Ground-state conditions on ⟨X⟩ for the transverse-field Ising antiferromagnet on a bond-depleted kagome lattice, J = (1, 0.5, 0.2), h = 1.2

Spins 1/2 with Pauli matrices X, Y, Z sit on an infinite kagome lattice with 1/6 of its bonds removed. Its 2D cell has six sites (A1, A2, B1, B2, C1, C2), and B2(1,0) is B2 shifted by (1,0) cells. Each cell's ten bonds form three symmetry classes:
class 1, J₁ = 1: A1–B1, A1–B2, A2–B1, A2–B2(1,0) (making chains)
class 2, J₂ = 0.5: A1–C1, A1–C2, A2–C1(1,1), A2–C2(0,1) (making chains)
class 3, J₃ = 0.2: B1–B2, B1–B2(1,0) (making chains)
H = Σ J ZᵢZⱼ − h Σ Xᵢ counts each bond once, with h = 1.2. Bound x(C), the mean of ⟨X⟩ over the C sites, from both sides, for every periodic state that has the least energy per site, e.

Bounds and ranges are rounded outwards (lower ends down, upper ends up). Widths and percentages come from the printed numbers.

Let z₁, z₂, z₃ be the means of ⟨ZZ⟩ over each class and x(A), x(B), x(C) those of ⟨X⟩ over each letter's sites. Then e = (2/3)z₁ + (1/3)z₂ + (1/15)z₃ − 0.4 x(A) − 0.4 x(B) − 0.4 x(C). A ground state is stationary, ⟨[H, O]⟩ = 0 for any local O. It is also stable, ⟨P†[H, P]⟩ ≥ 0, as no local operator P can lower its energy (Bratteli–Kishimoto–Robinson). Both conditions are linear in the state, so they survive averaging over symmetries.

Call C1 site 0 and its neighbours A1, A2(−1,−1) sites 1 to 2. Then
  [H, Z₀]/2i = 1.2 Y₀
  [H, Y₀]/2i = −1.2 Z₀ − 0.5 X₀Z₁ − 0.5 X₀Z₂
For P = aZ₀ + ibY₀, stability reads a²(1.2 x(C)) + 2ab(1.2) + b²(1.2 x(C) − z₂) ≥ 0 for all real a and b. So x(C) > 0 and, since |⟨ZZ⟩| ≤ 1, the determinant gives 1.2 x(C)² + x(C) ≥ 1.2. That alone proves x(C) ≥ 0.666.
Stationarity of Y₀Z₁, with equivalent strings merged, is
  −0.5 x(C) + 1.2 ⟨Y₀Y₁⟩ − 1.2 z₂ − 0.5 ⟨X₀Z₁Z₂⟩ = 0.

Any state bounds e from above. These repeat a unit along the given cell vectors, perhaps with commuting or disjoint gates on top, so that interval arithmetic can evaluate them on the infinite lattice.
optimized unit | repeated by | e ≤
six unentangled spins | (1,0) (0,1) | −1.3535
six spins with 10 commuting gates exp(−iθSᶻSᶻ), one a bond, in local axes | (1,0) (0,1) | −1.3735
one 12-site cluster | (1,1) (1,−1) | −1.3708
one 12-site cluster joined by three 4-site gates | (1,1) (1,−1) | −1.3788

The matrix ⟨P†Q⟩ over any list of operators is positive semidefinite in every state. A ground state averaged over symmetries keeps its energy, so entries can be equated under translations and 4 point operations, and many vanish or coincide by spin symmetries and time reversal. Optimizing over the remaining entries, or moments, is a semidefinite program, whose dual certificate is verified in interval arithmetic. Lists are centred on A1, B1 and C1, with 1 included, and reach is the sum of an operator's sites' distances from the centre, in bonds. This positivity uses X, Y, Z to reach 2 (33+39+27); H's own bond strings to reach 3 (11+14+8); other Pauli strings on bonds to reach 2 (40+48+16); products of spins two steps apart to reach 2 (99+108+63). Stability uses X, Y, Z to reach 1 (15+15+9); bond strings to reach 1 (36+36+18). The equations come from those short products O of two listed operators whose commutator needs no new moment. Each row minimizes and maximizes x(C), and also e where no trial energy is assumed.
row | constraints | moments | equations | x(C) | width, of the possible 2 | e | seconds for x(C)
1 | positivity, and e at most the unentangled state's | 1484 | 0 | 0.591 to 0.995 | 20% | ≥ −1.3922 | 3
2 | positivity, and e at most the best trial state's | 1484 | 0 | 0.721 to 0.963 | 12% | ≥ −1.3922 | 3
3 | positivity and stationarity, with no trial state | 1484 | 57 | −0.997 to 0.997 | 99.7% | −1.3919 to 1.4630 | 2
4 | row 3, and stability for P on one site | 1484 | 57 | 0.805 to 0.988 | 9.2% | −1.3919 to −1.2230 | 3
5 | row 3, and stability for sums of one-site operators | 1484 | 57 | 0.817 to 0.983 | 8.3% | −1.3919 to −1.2874 | 3
6 | row 5, with bond strings in those sums | 1484 | 57 | 0.845 to 0.962 | 5.9% | −1.3919 to −1.3525 | 4
7 | row 6 without stationarity | 1484 | 0 | 0.840 to 0.966 | 6.3% | −1.3921 to −1.3487 | 4
8 | row 6, and e at most the best trial state's | 1484 | 57 | 0.845 to 0.926 | 4.1% | ≥ −1.3919 | 3
9 | row 8 with longer lists | 3438 | 539 | 0.850 to 0.921 | 3.6% | ≥ −1.3884 | 48

Row 9 takes H's own bond strings to reach 4 (13+16+10); three-spin products to reach 2 (162+162+27) for positivity and X, Y, Z to reach 3 (75+75+57) for stability. The trial energy alone (row 2) leaves a window of 0.242, stability and stationarity alone (row 6) leave 0.117, and together (row 8) they leave 0.081. With no wavefunction at all, the conditions prove e ≤ −1.3525, which is weaker than even the unentangled state.

The rows' certificates aren't printed. Row 9 gives the best lower bound on e, and a trial state the best upper one. So −1.3884 ≤ e ≤ −1.3788, which is 0.0253 to 0.0349 below the unentangled state's −1.3535. Diagonalizing 12 sites with periods (2,0) (0,1) gives an uncertified −1.3916, which the lower bound rules out for the infinite lattice.
The result is 0.850 ≤ x(C) ≤ 0.921, from row 9. The unentangled state has 0.809, which is ruled out, and the best trial state has 0.861. Row 8 also bounds other symmetry-averaged means:
mean | proved range
z₁ | −0.598 to −0.431
z₂ | −0.455 to −0.278
z₃ | 0.191 to 0.453
ZZ on A1–B1(−1,0) (2 steps apart) | −0.517 to −0.105
ZZ on A1–A2 (2 steps apart) | 0.268 to 0.603
ZZ on A1–C1(1,0) (3 steps apart) | −0.416 to −0.053

At other fields, row 6 needs no trial state to give:
h | x(C) | e | width of e's range, relative to its lower end
0.45 | 0.416 to 0.995 | −0.9986 to −0.6857 | 31%
0.7 | 0.593 to 0.981 | −1.0896 to −0.9081 | 17%
0.95 | 0.733 to 0.963 | −1.2202 to −1.1280 | 7.6%
1.45 | 0.926 to 0.970 | −1.5983 to −1.5825 | 0.99%
1.7 | 0.963 to 0.978 | −1.8232 to −1.8167 | 0.36%
2.2 | 0.983 to 0.987 | −2.2939 to −2.2922 | 0.074%